Searching for the best lower bound from a fixed number of operators: the π electrons of formyl fluoride with its C–H bond stretched to 1.25 Å

Formyl fluoride (CHFO, SMILES O=CF), with its C–H bond stretched from 1.10 to 1.25 Å. Bond lengths in Å: O–C 1.17. We keep 4 electrons in 3 atom-centred combinations of RHF/def2-SVP orbitals, and freeze the other 20. They are 1 = p(O), 2 = p(C), 3 = p(F).

Let a_p and b_p remove an up and a down electron from orbital p, and E_pq = a_p†a_q + b_p†b_q. Then H = Σ h_pq E_pq + ½ Σ (pq|rs) (E_pq E_rs − δ_qr E_ps) is defined by these rounded integrals, with h_pq = h_qp and (pq|rs) = (qp|rs) = (rs|pq). Any others are set to zero. That can drop small repulsion integrals. With that and the rounding, this H is only a model of the active space. Energies are in millihartree.
h11 = −1616, h22 = −1520, h33 = −2096, h12 = −171, h13 = 6, h23 = −106
(11|11) = 825, (11|22) = 389, (11|33) = 235, (22|22) = 654, (22|33) = 352, (33|33) = 915
(12|12) = 7, (23|23) = 4
(11|12) = −11, (11|13) = 6, (11|23) = −7, (22|12) = −4, (22|13) = −2, (22|23) = −6, (33|12) = −6, (33|13) = 9, (33|23) = −10

E₀ is the lowest energy of this finite-basis H for 4 electrons with total spin 0. ⟨H⟩ is linear in the moments γ_pq = ⟨E_pq⟩ and Γ(pq|rs) = ⟨E_pq E_rs⟩ − δ_qr γ_ps, the spin-free one- and two-electron reduced density matrices (RDMs). As H is real, we can take the state to be real, with γ_pq = γ_qp and Γ(pq|rs) = Γ(rs|pq) = Γ(qp|sr). Minimizing ⟨H⟩ over all values of the moments that meet a chosen set of necessary conditions is a semidefinite program, and gives a lower bound (the variational 2-RDM method, or bootstrap).

Our operators are the excitations E_pq, the triplet excitations M_pq = √6 b_p†a_q, the singlet pairs S_pq = b_q a_p + b_p a_q, the triplet pairs T_pq = √6 a_q a_p, the hole pairs S† and T†, and c_p = √2 a_p and c†. The square roots only clear fractions. Averaging a state over all directions of its spin leaves γ and Γ unchanged, so we always do so, for trial states too. Then γ and Γ determine the averages of our operators' products. Normal ordering gives
⟨E_pq†E_rs⟩ = δ_pr γ_qs + Γ(qp|rs)
⟨M_pq†M_rs⟩ = 3δ_pr γ_qs − Γ(qp|rs) − 2Γ(qs|rp)
⟨S_pq†S_rs⟩ = Γ(pr|qs) + Γ(ps|qr)
For holes, add 2δ_pq w_rs + 2δ_rs w_pq − δ_ps w_rq − δ_rq w_ps to each Γ(pq|rs), where w = δ − γ.

The N-representability conditions that we impose are:
- Sum rules, two for the number of electrons and one for the total spin: R = Σ γ_pp − 4, R_pq = Σ_r Γ(pq|rr) − 3γ_pq and V_pq = Σ_r Γ(pr|rq) are zero.
- Box bounds: 0 ≤ γ_pp ≤ 2, 0 ≤ Γ(pp|qq) ≤ 4, and any other γ is within ±1 and Γ within ±2.
- ⟨A†A⟩ ≥ 0 for each single operator A above.
- The square O†O has ⟨O†O⟩ ≥ 0 for every real combination O of the operators in a chosen basis, so that their moment matrix ⟨A†B⟩ is positive semidefinite. It has a block for each type of operator, and the constant 1 counts as type E. Complete blocks give the P (S, T), Q (S†, T†) and G (E, M) conditions. With only two holes, Q alone would already be exact.

This H is small enough to diagonalize, so we do that first. To make a trial state, we take the main kets of the exact lowest state, and optimize and round their amplitudes. This trial state, which we don't normalize, gives an upper bound. In its kets, pq creates the singlet pair a_p†b_q† + a_q†b_p†, and pp creates a_p†b_p†.
ψ = 50|11 33⟩ + 46|12 33⟩ + 19|22 33⟩ + 13|11 23⟩ − 11|13 22⟩ + 2|11 22⟩
Its energy is U ≈ −5169.354, and its correlation energy, counted from the determinant of its most occupied natural orbitals, is 27. The orbitals hold 1.32, 0.75 and 1.92 electrons, each rounded separately. By the gap we mean U minus the lower bound, and by a gain or loss a rise or fall of the lower bound. We also solve with complete blocks beforehand, and use that bound and E₀ to judge our progress and decide when to stop.

We start with an empty basis. The bound is then −5583.

We may add 15 operators, and want the smallest gap. We first choose them greedily. At each step we look for single operators or small groups that would rule out the current minimizer, and shortlist them, mainly by cheap estimates that use ψ. We try each candidate by solving again, and keep the one that raises the bound most per operator. Those that we show or work through are picked afterwards: the winner, and a sample that favours large gains and violations. Choices are made before rounding, and ties or very near ties are broken arbitrarily. Gains, losses and computed bounds follow from the rounded gaps, so a very small gain or loss shows as zero. Moments, matrix entries, weights and other diagnostics are each rounded from unrounded values, so they can disagree in the last digits, or show as zero when small. Numbers are computed in floating point unless they are called proved. Proved bounds are rounded outwards, and the windows between them come from the printed numbers, as do percentages. By the minimizer we mean the optimal moments, taken near their analytic centre if they aren't unique.

The dual solution is a certificate: it writes ⟨H⟩ as the bound plus nonnegative terms, such as weighted squares. A term's slack is its value in ψ, so the slacks add up to the gap and show where the bound, or ψ, falls short. In a tight certificate, an operator's square can therefore have a large weight only if the operator nearly annihilates ψ. A certificate's split into squares isn't unique, so squares that we quote in different places can come from different splits. In tables, O combines the new operators, and perhaps some already in the basis, so that its square has a negative average at the minimizer.

Step 1. The gap is 414. We try 22 candidates, and show 7.
Terms with most slack, taking at most one from each block: 248(1 − γ23) has 172; 366(1 − γ12) has 50.
The off-diagonal moments that lower the minimizer's energy most, relative to ψ, are γ23 = 1 (0.31 in ψ; coefficient −212 in ⟨H⟩, counting every term with this moment), γ12 = 1 (0.86 in ψ; coefficient −342 in ⟨H⟩) and Γ(23|33) = 2 (0.30 in ψ; coefficient −20 in ⟨H⟩).
add | O | ⟨O†O⟩ | in ψ | gain
1, E32 | E32 − 0.6 | −0.84 | 0.11 | 176
E23, E32, E33 | E32 + 0.7 E23 − 0.6 E33 | −6.1 | 1.2 | 32
M11, M21 | M21 + 0.8 M11 | −7.7 | 0.15 | 27
M12, M21 | M12 − M21 | −12 | 3.9 | 14
S11, S12 | S11 − 0.8 S12 | −5.1 | 0.20 | 27
S11, S12, S22 | S11 + 0.7 S22 − 0.4 S12 | −7.4 | 1.2 | 96
T12, T13 | T12 − 0.6 T13 | −2.5 | 0.47 | 214
We keep T12 and T13. To see why T12 and T13 go together, note that T12|11 23⟩ = T13|11 33⟩. These kets have amplitudes 13 and 50 in ψ, so they cancel in T12 − 0.26 T13. Its square averages to 0.0022 in ψ, against 0.23 for T12 alone. The new certificate has T13 in the square of T12 − 0.3 T13, with weight 140.

Step 2. The gap is 200.0. We try 22 candidates, and show 7.
(a) The minimizer has Γ(11|12) = 2 (0.64 in ψ; coefficient −22 in ⟨H⟩), Γ(11|11) = 0.18, Γ(11|22) = 1.09 and Γ(12|21) = 0.82. For O = S11 − 0.8 S12,
⟨O†O⟩ = 2Γ(11|11) + 0.64[Γ(11|22) + Γ(12|21)] − 3.2Γ(11|12) = 0.36 + 1.22 − 6.40 = −4.82, against 0.20 in ψ.
Adding S11 and S12 would constrain Γ(11|12), whose box-bound term has slack 19. They gain 22.0.
(b) The minimizer has Γ(22|23) = −2 (0.14 in ψ; coefficient −12 in ⟨H⟩) and Γ(12|22) = −1 (0.26 in ψ; coefficient −8 in ⟨H⟩). For A = M23, B = M21, C = M22 and D = M33,
⟨A†A⟩ = 3γ33 − 2Γ(22|33) − Γ(23|32) = 2.73
⟨A†B⟩ = 3γ13 − Γ(12|23) − 2Γ(13|22) = −4.66, ⟨B†B⟩ = 3γ11 − 2Γ(11|22) − Γ(12|21) = 0.27
⟨A†C⟩ = 3γ23 − 3Γ(22|23) = 6.90, ⟨B†C⟩ = 3γ12 − 3Γ(12|22) = 6, ⟨C†C⟩ = 3γ22 − 3Γ(22|22) = 3
⟨A†D⟩ = −3Γ(23|33) = −6, ⟨B†D⟩ = −Γ(12|33) − 2Γ(13|32) = 0, ⟨C†D⟩ = −Γ(22|33) − 2Γ(23|32) = −0.27, ⟨D†D⟩ = 3γ33 − 3Γ(33|33) = 0.27
So O = A + 0.9B − 0.9C + 0.5D has ⟨O†O⟩ = −31, against 1.4 in ψ.
Adding M21, M22, M23 and M33 would constrain γ12, Γ(12|23), Γ(23|33), Γ(22|23) and Γ(12|33), whose box-bound terms have slack 50 + 26 + 10 + 4 + 1 = 91. They gain 51.8.
Gains from other candidates: M11 and M21 → 23.9; M12 and M21 → 14.0; M21, M22 and M23 → 32.8; S11 and S22 → 14.0; T23 → 11.7.
We keep M21, M22, M23 and M33. The new certificate has M23 in the square of M21 + 0.44 M23 + 0.37 M33 − 0.13 M22, with weight 6.0, and its cross terms with M23 supply −6.0 of the coefficient −20 of Γ(23|33) in ⟨H⟩.

Step 3. The gap is 148.2. We try 22 candidates, and show 10.
Slack in each block or other part of the certificate, leaving out any that rounds to zero: box bounds 99, single operators 32, M 14, T 3.
Terms with most slack: 374(1 − γ12) has 51; the square of S11† with weight 138 has 26.
(a) The minimizer has Γ(13|33) = −2 (−0.21 in ψ; coefficient 18 in ⟨H⟩), γ13 = −1 (−0.22 in ψ; coefficient 12 in ⟨H⟩), γ11 = 1.14, γ33 = 1.89, Γ(13|31) = −1.03 and Γ(33|33) = 1.78. For O = E31 + 0.6 E33,
⟨O†O⟩ = [γ11 + Γ(13|31)] + 0.36[γ33 + Γ(33|33)] + 1.2[γ13 + Γ(13|33)] = 0.11 + 1.32 − 3.60 = −2.17, against 1.0 in ψ.
Adding E31 and E33 would constrain γ13 and Γ(13|33), whose box-bound terms have slack 13 + 11 = 24. They gain 14.1.
(b) The minimizer has Γ(12|12) = −2 (0.25 in ψ; coefficient 7 in ⟨H⟩). For A = M12 and B = M21,
⟨A†A⟩ = 3γ22 − 2Γ(11|22) − Γ(12|21) = 0
⟨A†B⟩ = −3Γ(12|12) = 6, ⟨B†B⟩ = 3γ11 − 2Γ(11|22) − Γ(12|21) = 0.49
So O = A − B has ⟨O†O⟩ = −12, against 3.9 in ψ.
Adding M12 would constrain Γ(12|12), whose box-bound term has slack 16. It gains 83.7.
Gains from other candidates: M11, M13 and M31 → 28.1; M31 → 5.5; M32 → 8.9; S11†, S13† and S22† → 23.4; S11† and S22† → 14.0; S11†, S22† and S33† → 22.0; T23 → 26.8; c1, c2 and c3 → 14.3.
We keep M12, which moves an electron from p(C) to p(O) and flips its spin. Note that M12|22 33⟩ = −M22|12 33⟩. These kets have amplitudes 19 and 46 in ψ, so they cancel in M12 + 0.41 M22. Its square averages to 0.025 in ψ, against 0.38 for M12 alone. The new certificate has M12 in the square of M12 + 0.45 M22 + 0.09 M33 − 0.008 M21, with weight 138, and its cross terms with M12 supply all of the coefficient 7 of Γ(12|12) in ⟨H⟩.

Step 4. The gap is 64.5. We try 22 candidates, and show 9.
Terms with most slack: the square of M12 + 0.92 M21 − 0.87 M22 − 0.34 M33 + … with weight 20 has 18; 16(1 + γ13) has 13; 6.0(2 + Γ(13|33)) has 11.
Off the diagonal, the energy is lowered most by Γ(13|33) = −2 (−0.21 in ψ; coefficient 18 in ⟨H⟩), γ23 = 0.42 (0.31 in ψ; coefficient −212 in ⟨H⟩) and Γ(22|23) = 1.19 (0.14 in ψ; coefficient −12 in ⟨H⟩).
The minimizer has Γ(23|23) = −2 (0.03 in ψ; coefficient 4 in ⟨H⟩), Γ(22|22) = 0.21 and Γ(33|33) = 1.72. For O = S22 + 0.7 S33,
⟨O†O⟩ = 2Γ(22|22) + 0.98Γ(33|33) + 2.8Γ(23|23) = 0.42 + 1.69 − 5.60 = −3.49, against 2.2 in ψ.
Adding S22 and S33 would constrain Γ(23|23), whose box-bound term has slack 8. They gain 5.5.
Other candidates:
add | O | ⟨O†O⟩ | in ψ | gain
1, E31 | E31 + 0.7 | −0.66 | 0.30 | 7.9
M13 | M33 − 0.9 M13 | −9.1 | 0.66 | 27.0
M31 | M31 − 0.9 M33 | −5.0 | 0.35 | 14.9
M32 | M32 − 0.8 M23 | −7.0 | 2.5 | 40.3
S11†, S13† | S11† − S13† | −4.2 | 0.03 | 6.4
S13†, S33† | S33† + 0.9 S13† | −3.4 | 0.07 | 6.0
T23 | T12 − 0.8 T23 | −3.2 | 0.49 | 11.2
c1†, c3† | c3† − 0.8 c1† | −1.1 | 0.16 | 11.2
We keep M32, which moves an electron from p(C) to p(F) and flips its spin. Since M32 puts an electron into the nearly full p(F), it nearly annihilates ψ, and its square averages to only 0.10 there. The new certificate has M32 in the square of M21 − 0.87 M22 + 0.6 M12 − 0.18 M32 + 0.11 M23 + …, with weight 35, and its cross terms with M32 supply all of the coefficient 4 of Γ(23|23) in ⟨H⟩.

Steps 5 to 7, showing only what we keep:
step | gap | add | O | ⟨O†O⟩ | in ψ | gain
5 | 24.17 | M31 | M31 − M33 | −11 | 0.4 | 21.22
6 | 2.952 | M13 | M12 + 0.4 M21 − 0.3 M13 | −0.018 | 0.0071 | 2.484
7 | 0.468 | S12†, S33† | S33† + 0.05 S12† | −0.0026 | 0.00005 | 0.425

With 12 operators added, the bound is −5169.397 and the gap is 0.043. We stop here, because the gap is already small enough. From now on we allow only 12 operators, instead of 15.

Later choices can make earlier ones redundant, so we next try swaps. We take out each of the added operators in turn, try up to 20 likely others in its place, and list the best of them. For up to seven rounds we make the best swap, unless it gains very little. After the first round, a table may show only the best swap and a random sample of the others.

Swap 1. The gap is 0.043.
Terms with most slack: the square of M32 − 0.53 M12 − 0.32 M33 − 0.32 M31 + … with weight 78 has 0.019; the square of S33† + 0.04 S12† with weight 294 has 0.014.
take out | gap without it | put in | gap then
M12 | 94.6 | S11† | 15.78
M13 | 2.700 | S11† | 0.152
M21 | 108.0 | S22† | 18.96
M22 | 79.9 | M11 | 0.043
M23 | 9.38 | S22† | 0.982
M31 | 0.685 | S22† | 0.042
M32 | 8.86 | S22† | 0.805
M33 | 11.18 | M11 | 0.043
S12† | 0.468 | S13† | 0.076
S33† | 0.468 | S11† | 0.242
T12 | 0.043 | S11† | 0.039
T13 | 0.043 | S11† | 0.039
Without T12, the minimizer has Γ(11|11) = 0.733 (0.740 in ψ) and Γ(13|13) = 0.0073 (0.0099 in ψ; coefficient 0 in ⟨H⟩). For A = S11†, B = S33† and C = S12†,
⟨A†A⟩ = 4 − 4γ11 + 2Γ(11|11) = 0.1861
⟨A†B⟩ = 2Γ(13|13) = 0.0146, ⟨B†B⟩ = 4 − 4γ33 + 2Γ(33|33) = 0.0015
⟨A†C⟩ = −2γ12 + 2Γ(11|12) = −0.4545, ⟨B†C⟩ = 2Γ(13|23) = −0.0409, ⟨C†C⟩ = 2 − γ11 − γ22 + Γ(11|22) + Γ(12|21) = 1.108
So O = A + B + 0.44C has ⟨O†O⟩ = −0.0046, against 0.00030 in ψ.
We swap T12 for S11†.

Swap 2. The gap is 0.039.
Slack by part: M 0.025, S† 0.014.
take out | gap without it | put in | gap then
M12 | 15.78 | S22† | 0.039
M13 | 0.152 | S13† | 0.040
M21 | 107.9 | S22† | 0.081
M22 | 66.6 | M11 | 0.039
M23 | 9.18 | S22† | 1.004
M31 | 0.281 | S22† | 0.039
M32 | 9.08 | S22† | 0.809
M33 | 10.93 | M11 | 0.039
S11† | 0.043 | S22† | 0.039
S12† | 0.390 | S13† | 0.039
S33† | 0.242 | S22† | 0.055
T13 | 0.039 | – | –
These swaps would gain very little, if anything, so we stop.

A greedy search favours the blocks that it has already opened. So for each block that lacks more than 3 operators at the start, we also try filling it first, and using the others only once it stops gaining. In both stages we undo any last steps that gain little per operator. These are the operators picked, with the gap after each:
Block E first: the constant and E32 → 238.3; E12 → 216.4; E11 and E21 → 118.5; E22 → 66.2; E31 → 38.8; E23 → 30.0; E13 → 29.46; S11† and S12† → 5.40; S22† → 0.730.
Block M first: M21, M22, M23 and M33 → 356; M32 → 149.9; M12 → 43.8; M31 → 2.952; M13 → 0.468; S12† and S33† → 0.043; S11† → 0.039.
Block S first: S11, S12 and S22 → 318; S13, S23 and S33 → 204.2; T12 and T13 → 77.7; T23 → 46.4; S11† and S12† → 19.66; S13† → 6.43.
Block S† first: S12† and S22† → 397; S23† → 371; S13† → 355; S33† → 124.6; S11† → 0.039.
We also try a beam search, with a tighter shortlist. It extends each basis by only its most promising candidates, and keeps the best four such bases of each size, counting those with equal gaps as one. It picks these, with the gap after each: T12 and T13 → 200.0; M11 and M21 → 176.1; M12 → 128.5; M22 → 84.2; M31 → 63.3; M32 → 24.15; M23 → 2.952; M13 → 0.468; S12† and S33† → 0.043.

We can also work downwards, by completing blocks and then repeatedly dropping the new operators that the certificate needs least, until few enough are left:
blocks completed | new operators | gap with them all | left after pruning | gap
all | 43 | 0.039 | M12, M13, M21, M22, M31, M32, S11†, S12†, S13†, S22†, S23†, S33† | 0.039

The best choice that we kept is M12, M13, M21, M22, M23, M31, M32, M33, S11†, S12†, S33† and T13, with a gap of 0.039 against the greedy 0.043. It has 11 operators in common with the greedy choice.

Completing every block, which gives all of P, Q and G, would leave a gap of 0.039. Adding the T1 and T2 conditions as well, ⟨O†O + OO†⟩ ≥ 0 for every cubic O, would leave 0.039.

For a proof in whole numbers, we take the conditions that we chose, and leave out operators or split blocks wherever that loses little. We then search for whole numbers near their sum-of-squares certificate for 400⟨H⟩, by lattice reduction and simulated annealing, having found nothing good enough for 20⟨H⟩, 40⟨H⟩ or 100⟨H⟩. Each Gram matrix Z below is given by its lower triangle. It is positive semidefinite, since in Gaussian elimination every pivot is positive, and so Σ Z_AB ⟨A†B⟩ ≥ 0.

M33: 50998
M22: 18764 32850
M32: −4665 5096 28526
M31: 2949 −1664 −5213 26997
M21: −15520 −25752 1059 7039 25797
M12: 5645 10510 1883 −1193 −467 24124
M23: 6465 −3829 −267 2374 3716 −1059 2560
M13: −3349 −2868 982 1724 1193 −5639 112 1578
Pivots: 50998, 25946, 26311, 25858, 2996, 1.4, 0.52, 0.0003

S33†: 108551
S11†: 2586 52083
S12†: 5034 21463 8990
Pivots: 108551, 52021, 0.02

Sum rules: −351807 R + 78551 R11 − 44950 R12 + 11730 R13 + 167901 R22 + 72599 R33 − 17718 V11 − 49702 V12 − 6930 V13 + 61449 V22 + 2800 V23 + 46293 V33
Subtract the averages of all these from 400⟨H⟩. For example, these coefficients of 400⟨H⟩ split as follows:
γ12: −136800 = −185790 (M) − 85852 (S†) + 134850 (sum rules) − 8 (remainder)
γ23: −84800 = −84798 (M) − 2 (remainder)
Γ(11|12): −8800 = 85852 (S†) − 94652 (sum rules)
Γ(11|23): −5600 = −5600 (M)
Γ(12|33): −4800 = 40154 (M) − 44950 (sum rules) − 4 (remainder)
The remainder is −2067744 − 8γ12 − 2γ23 + Γ(11|11) − 2Γ(12|12) − 4Γ(12|33) + 2Γ(13|22) + 2Γ(22|23) − 2Γ(23|23), which by the box bounds is at least −2067778.
So E₀ ≥ −2067778/400. The computed bound was −5169.393, so this shorter proof gives up 0.052.

With the trial state, we have proved −5169.445 ≤ E₀ ≤ −5169.353, a window of 0.092, or 0.34% of ψ's correlation energy. Our earlier diagonalization gave E₀ ≈ −5169.392, so the lower bound is off by 0.053 and the upper by 0.039.